The fourth S° level of three bosons on a centre of charge 18, by projecting the repulsion

Three identical spinless bosons of unit mass and charge −1 move around a fixed charge Z = 18. In the continuum and in atomic units, H = Σᵢ(pᵢ²/2 − 18/rᵢ) + Σᵢ<ⱼ 1/rᵢⱼ. The sector S° has L = 0 and odd parity, with multiplets at E₁ ≤ E₂ ≤ …. Enclose E₄.

Bounds and ranges are rounded outwards (lower ends down, upper ends up), with the blocks' levels rounded down. The shares kept and each step's gap come from the printed numbers.

Without repulsion the orbitals lie at −162/n², and S° begins with 2p3p4p and 2p3d4d at −68.625; 2p3p5p and 2p3d5d at −64.98; 2p3p6p and 2p3d6d at −63. So E₄ ≥ −64.98. As Z → ∞ the fourth level becomes 96.5% 2p3d5d and 3.5% 2p3p5p. The hydrogenic Slater integrals of 2p3d5d, in units of Z, are F⁰ = 207677/1953125, F² = 14502/390625, G¹ = 0.03737, G³ = 0.02180 for 2p3d; F⁰ = 0.03881, F² = 0.006179, G¹ = 0.005496, G³ = 0.003455 for 2p5d; F⁰ = 0.03545, F² = 0.008320, F⁴ = 0.004077, G⁰ = 0.001784, G² = 0.002837, G⁴ = 0.002446 for 3d5d.

For a projector P on pair functions, Cauchy–Schwarz gives 1/r₁₂ ≥ P(P r₁₂ P)⁻¹P (Bazley). With a single function this replaces ⟨1/r₁₂⟩ by 1/⟨r₁₂⟩. At Z = 18 the three pairs of 2p3d5d S° are:
pair | number | ⟨1/r₁₂⟩ | ⟨r₁₂⟩ | share kept
2p3d D° | 1 | F⁰ − F²/5 − G¹/5 + 3G³/35 = 1.679 | 0.6751 | 88%
2p5d D° | 1 | F⁰ − F²/5 − G¹/5 + 3G³/35 = 0.6619 | 1.944 | 78%
3d5d Pᵉ | 1 | F⁰ + F²/7 − 4F⁴/21 − G⁰ − G²/7 + 4G⁴/21 = 0.6145 | 2.002 | 81%
Summed over pairs, that keeps 2.50 of a repulsion of 2.96. With 2p3p5p mixed in, the first-order repulsion is 0.16493Z = 2.97.

Let P cover all pairs from 2p–5p, 3d–5d, so that a boson outside this set feels no repulsion. Lower all omitted orbitals of each l to the first of them, written for instance ≥6p (Fox). This comparison Hamiltonian splits into blocks. The inner block, with all three in the set, has 16 states, starting at −65.7588, −65.3437, −62.6058 and −62.3108. The others have infinitely degenerate levels. Here are the lowest few, one for each symmetry of the core, which is named by its largest component:
2p3p Pᵉ + ≥6p: −57.1326 − 162/36 ≥ −61.6326
2p3d D° + ≥6d: −56.9388 − 162/36 ≥ −61.4388
2p + ≥4f, ≥4f: −40.5000 − 162/16 − 162/16 ≥ −60.7500
3d4d Fᵉ + ≥4f: −27.3533 − 162/16 ≥ −37.4783
No such block undercuts −62.3108, so E₄ ≥ −62.3108.

Next we add hydrogenic shells or compact orbitals r^(l+j) exp(−10.8r), j = 0, 1, …, whose one-boson levels are also replaced by lower bounds. Compact (1,1) means one s and one p in all. At each step E₄ lies above the lesser of the two block columns, and below full CI in the same orbitals, all verified in interval arithmetic. Gaps are relative to 2.8863, the best CI energy's rise above −64.98, and times leave out the integrals and the other moves.
step | added | states | inner block's fourth level | lowest other block | CI | gap | seconds | other moves tried, and their gaps
1 | 2p–5p, 3d–5d | 16 | −62.3108 | Pᵉ + ≥6p at −61.6326 | −61.9618 | 12% | 0.02 | –
2 | 6p, 6d | 40 | −62.2663 | 2p + ≥4f, ≥4f at −60.7500 | −62.0606 | 7.1% | 0.02 | compact (1,1): 12%
3 | 7p, 7d | 80 | −62.2504 | 2p + ≥4f, ≥4f at −60.7500 | −62.0724 | 6.2% | 0.02 | compact (1,1): 6.9%
4 | 8p, 8d | 140 | −62.2422 | 2p + ≥4f, ≥4f at −60.7500 | −62.0767 | 5.7% | 0.06 | compact (1,1): 5.9%
5 | 9p, 9d | 224 | −62.2373 | 2p + ≥4f, ≥4f at −60.7500 | −62.0789 | 5.5% | 0.08 | compact (1,1): 5.5%
6 | compact (1,1) | 273 | −62.2310 | 2p + ≥4f, ≥4f at −60.7500 | −62.0792 | 5.3% | 0.07 | 10p, 10d: 5.3%
7 | compact (2,2,1) | 400 | −62.1786 | 2p + ≥4f, ≥4f at −60.7500 | −62.0830 | 3.3% | 0.2 | 10p, 10d: 5.1%
8 | compact (3,3,2,1) | 597 | −62.1323 | 2p + ≥4f, ≥4f at −60.7500 | −62.0883 | 1.5% | 0.09 | 10p, 10d: 3.2%; 4f: 3.0%
9 | compact (5,4,3,2) | 862 | −62.1192 | 2p + ≥4f, ≥4f at −60.7500 | −62.0910 | 0.98% | 0.2 | 10p, 10d: 1.5%; 4f: 1.3%
10 | compact (7,6,5,4,3) | 1838 | −62.1049 | 2p + ≥4f, ≥4f at −60.7500 | −62.0932 | 0.41% | 0.2 | 10p, 10d: 0.95%; 4f: 0.91%
11 | 4f | 2005 | −62.1020 | Pᵉ + ≥10p at −58.6795 | −62.0932 | 0.30% | 0.2 | 10p, 10d: 0.40%
12 | 5f | 2190 | −62.0971 | Pᵉ + ≥10p at −58.6795 | −62.0937 | 0.12% | 0.2 | 10p, 10d: 0.30%
Thus −62.0971 ≤ E₄ ≤ −62.0937, from step 12.

These diagnostics are uncertified, and use unrounded values. The last CI state's repulsion of 2.80 comes mainly from the pair symmetries below. The fourth column is the share that the projection misses in each step's own CI state. The last is how far the fourth inner level, whichever state that then is, falls if this symmetry's repulsion is dropped.
symmetry | pairs | repulsion | missed at steps 1–12 | fall
D° | 1.93 | 2.16 | 10%, 6.7%, 6.0%, 5.6%, 5.4%, 5.2%, 2.6%, 0.64%, 0.39%, 0.11%, 0.096%, 0.066% | 0.475
Pᵉ | 1.07 | 0.646 | 15%, 7.2%, 5.9%, 5.4%, 5.1%, 4.8%, 3.7%, 3.3%, 2.4%, 1.3%, 0.90%, 0.20% | 0.903
In all 0.0027 is missed, 52% of it in D° pairs, against a last gap of 0.0034. Traces aside, the CI state (in brackets, the inner block's) has 1.070 (1.070) p and 1.930 (1.930) d bosons, and in unscreened orbitals it includes 90.2% (90.3%) 2p3d5d, 4.1% (4.0%) 2p3d6d, 3.1% (3.1%) 2p3p5p and 1.4% (1.4%) 2p3d4d.

Only a core of unnatural parity couples with a free boson to S°. The S° continuum starts at the lowest Pᵉ level of two bosons, which a separate calculation puts in [−57.0591, −57.0590]. So E₄ is bound by 5.0346 to 5.0381. Step 12's other eigenvalues put E₁ in [−65.6047, −65.6038], E₂ in [−65.1353, −65.1307] and E₃ in [−62.4359, −62.4349]. With the inner block's next level in place of its fourth, the lower bound on E₅ first clears −62.0937 at step 1, with −61.6326, and reaches −60.7565 at step 12, which proves E₅ − E₄ ≥ 1.3372.

Beyond first order, Δ = E₄ + (361/1800)Z² − 0.16493Z lies in [−0.0859, −0.0824]. Projection and CI at other charges give:
Z = 6 (2p–8p, 3d–8d, 4f–5f + 25 compact): E₄ in [−6.31633, −6.31546], Δ in [−0.08591, −0.08504]
Z = 10 (2p–10p, 3d–10d, 4f–5f + 25 compact): E₄ in [−18.4911, −18.4895], Δ in [−0.0849, −0.0832]